Contact forces on a line: energy bounds for AABBC with masses 1 : 6 : 6

Particles on a continuous line, at zero total momentum, have H = Σpᵢ²/2mᵢ − Σgᵢⱼ δ(xᵢ − xⱼ), with ħ = 1, masses m_A = 1, m_B = 6 and m_C = 6, and couplings g_AA = 1, g_AB = 4, g_AC = 2, g_BB = 1 and g_BC = 1. Like particles are bosons. Bound the bottom E of the spectrum of AABBC, and test its stability.

Bounds given as decimals are rounded outwards (lower ones down, upper ones up), and decimal values of ε down. Percentages come from the printed numbers.

Pairs. If the kinetic energy is shared out as Σaᵢⱼpᵢⱼ², with pᵢⱼ conjugate to xᵢ − xⱼ, each attractive pair contributes at least −g²/4a. With μ the reduced mass, the naive a = 1/(8μ) drops the pairs' overall motion, and Hall and Post's a = (mᵢ + mⱼ)/(2μΣm) does not. Their optimized version also mixes spectators' momenta into each pᵢⱼ (particles are numbered alphabetically). Percentages are gaps to the best upper bound, relative to its size.
The attractive pairs AA, AB, AC, BB and BC get a = (1/4, 7/48, 7/48, 1/24, 1/24) and E ≥ −1 + 4 × (−192/7) + 2 × (−48/7) − 6 + 2 × (−6) = −997/7 (112%), or a = (1/10, 49/240, 49/240, 1/10, 1/10) and E ≥ −5/2 + 4 × (−960/49) + 2 × (−240/49) − 5/2 + 2 × (−5/2) = −4810/49 (46%). With p₁₂ = (p₁ − p₂)/2, p₁₃ = (p₁ − p₃)/2 − (5/17)p₂ − (23/102)p₄ − (13/51)p₅, p₁₅ = (p₁ − p₅)/2 − (11/59)p₂ − (9/59)(p₃ + p₄), p₃₄ = (p₃ − p₄)/2 and p₃₅ = (p₃ − p₅)/2 + (4/33)(p₁ + p₂) + (5/66)p₄, the shares can be a = (0.10092, 0.29788, 0.15669, 0.055622, 0.059048), rounded down, and E ≥ −81.92 (22%).

Orderings. Cut space into the orderings of the particles, and split each contact's g into shares y and y′ for the two orderings that meet there. In one ordering, give the particles numbers u that step up by y from left to right. Completing the squares |∂ᵢΨ + 2mᵢuᵢΨ|², with Σmu shifted to 0, absorbs those shares and leaves the energy ε = −2[Σmu² − (Σmu)²/Σm], so E ≥ min ε. One choice is y = g/2. Another is Barta's, 2mᵢuᵢ = −∂ᵢ ln ψ for ψ = exp(−Σκᵢⱼ|xᵢ − xⱼ|) with κ = μg, and then ε is ψ's local energy. Mirror images are counted together.
Here κ = 1/2 (AA), 24/7 (AB), 12/7 (AC), 3 (BB) and 3 (BC).
ordering | ε for y = g/2 | 2mu from ψ | its ε
AABBC | −1339/40 | −127/14, −113/14, 6/7, 48/7, 66/7 | −2383/28
AABCB | −1339/40 | −127/14, −113/14, 6/7, 24/7, 90/7 | −2479/28
AACBB | −691/40 | −127/14, −113/14, −18/7, 48/7, 90/7 | −2575/28
ABABC | −1909/10 | −127/14, −6, −17/14, 48/7, 66/7 | −56.21
ABACB | −1189/10 | −127/14, −6, −17/14, 24/7, 90/7 | −59.64
ABBAC | −4419/40 | −127/14, −6, 0, 79/14, 66/7 | −67.48
ABBCA | −229/10 | −127/14, −6, 0, 6, 127/14 | −88.30
ABCAB | −4291/40 | −127/14, −6, 0, 31/14, 90/7 | −60.38
ABCBA | −31 | −127/14, −6, 0, 6, 127/14 | −88.30
ACABB | −1069/10 | −127/14, −6, −65/14, 48/7, 90/7 | −72.62
ACBAB | −6451/40 | −127/14, −6, 0, 31/14, 90/7 | −60.38
BAABC | −7411/40 | −90/7, −31/14, −17/14, 48/7, 66/7 | −28.30
BAACB | −4579/40 | −90/7, −31/14, −17/14, 24/7, 90/7 | −31.72
BABAC | −1562/5 | −90/7, −31/14, 0, 79/14, 66/7 | −39.56
BACAB | −220 | −90/7, −31/14, 0, 31/14, 90/7 | −32.46
BBAAC | −959/8 | −90/7, −48/7, 65/14, 79/14, 66/7 | −51.81
Halving is limited by BABAC, where u = (0, 2, 4, 6, 7) and E ≥ −2[430 − 74²/20] = −1562/5 (366%). Barta's choice is limited by AACBB, and gives E ≥ −2575/28 (37%).

Best shares. Maximizing min ε, with y + y′ ≥ g at each contact, is a convex problem, whose solution is rounded here. The last column compares its multipliers with the orderings' probabilities in the best one-term trial state, each rounded so that they add up to 1.
ordering | y | ε | probability
AABBC | 0.5, 3.53, 0.5, 0.32 | −68.46 | 0.097 / 0.085
AABCB | 0.5, 3.43, 0.35, 0.68 | −68.54 | 0.080 / 0.068
AACBB | 0.5, 3.24, 0.65, 0.5 | −68.46 | 0.072 / 0.059
ABABC | 3.27, 0.47, 1.29, 0.25 | −68.20 | 0.072 / 0.080
ABACB | 3.19, 0.57, 0.9, 0.75 | −67.98 | 0.059 / 0.064
ABBAC | 3.44, 0.5, 2.71, −1.39 | −68.29 | 0.083 / 0.085
ABBCA | 3.54, 0.5, 0.48, 3.39 | −68.36 | 0.146 / 0.124
ABCAB | 3.28, 0.58, 1.1, 0.58 | −68.66 | 0.063 / 0.068
ABCBA | 3.42, 0.52, 0.52, 3.42 | −68.59 | 0.071 / 0.062
ACABB | 3.19, −1.24, 2.68, 0.5 | −68.36 | 0.061 / 0.055
ACBAB | 3.33, 0.42, 1.32, 0.46 | −68.47 | 0.066 / 0.068
BAABC | 0.73, 0.5, 1.52, 0.2 | −68.52 | 0.028 / 0.044
BAACB | 0.81, 0.5, 1.07, 0.8 | −68.19 | 0.023 / 0.035
BABAC | 0.56, 1.22, 2.48, −1.33 | −68.54 | 0.035 / 0.046
BACAB | 0.72, 0.93, 0.93, 0.72 | −68.80 | 0.013 / 0.019
BBAAC | 0.5, 2.78, 0.5, −1.19 | −68.06 | 0.031 / 0.038
So E ≥ −68.80, and with six decimals in y, E ≥ −68.40 (2.0%, 0.1 s).

Upper bounds. The state exp(−Σ c × gap between neighbours) is continuous if each rate c depends only on the two groups that the gap separates, and an ordering then has weight Π1/c, as does its mirror image.
Barta's ψ has c = 127/14 (A|ABBC), 90/7 (B|AABC), 66/7 (C|AABB), 120/7 (AA|BBC), 211/14 (AB|ABC), 211/14 (AC|ABB), 138/7 (BB|AAC) and 114/7 (BC|AAB), and the weighted mean of its unrounded ε gives E ≤ −64.51. Rates (8.2, 15, 12, 16, 17, 17, 21, 18) give −66.55, and a sum of six such terms gives −67.07 (10 s).

Result. The same method bounds the fragments, whose energies are the break-up thresholds. For the whole cluster, −68.40 ≤ E ≤ −67.07. The thresholds obey E(AABB) ≥ −46.14, E(ABBC) ≥ −34.41, E(AABC) ≥ −28.51 and E(ABB) + E(AC) ≥ −23.34, and the rest are no lower than the last, so AABBC is stable by at least 20.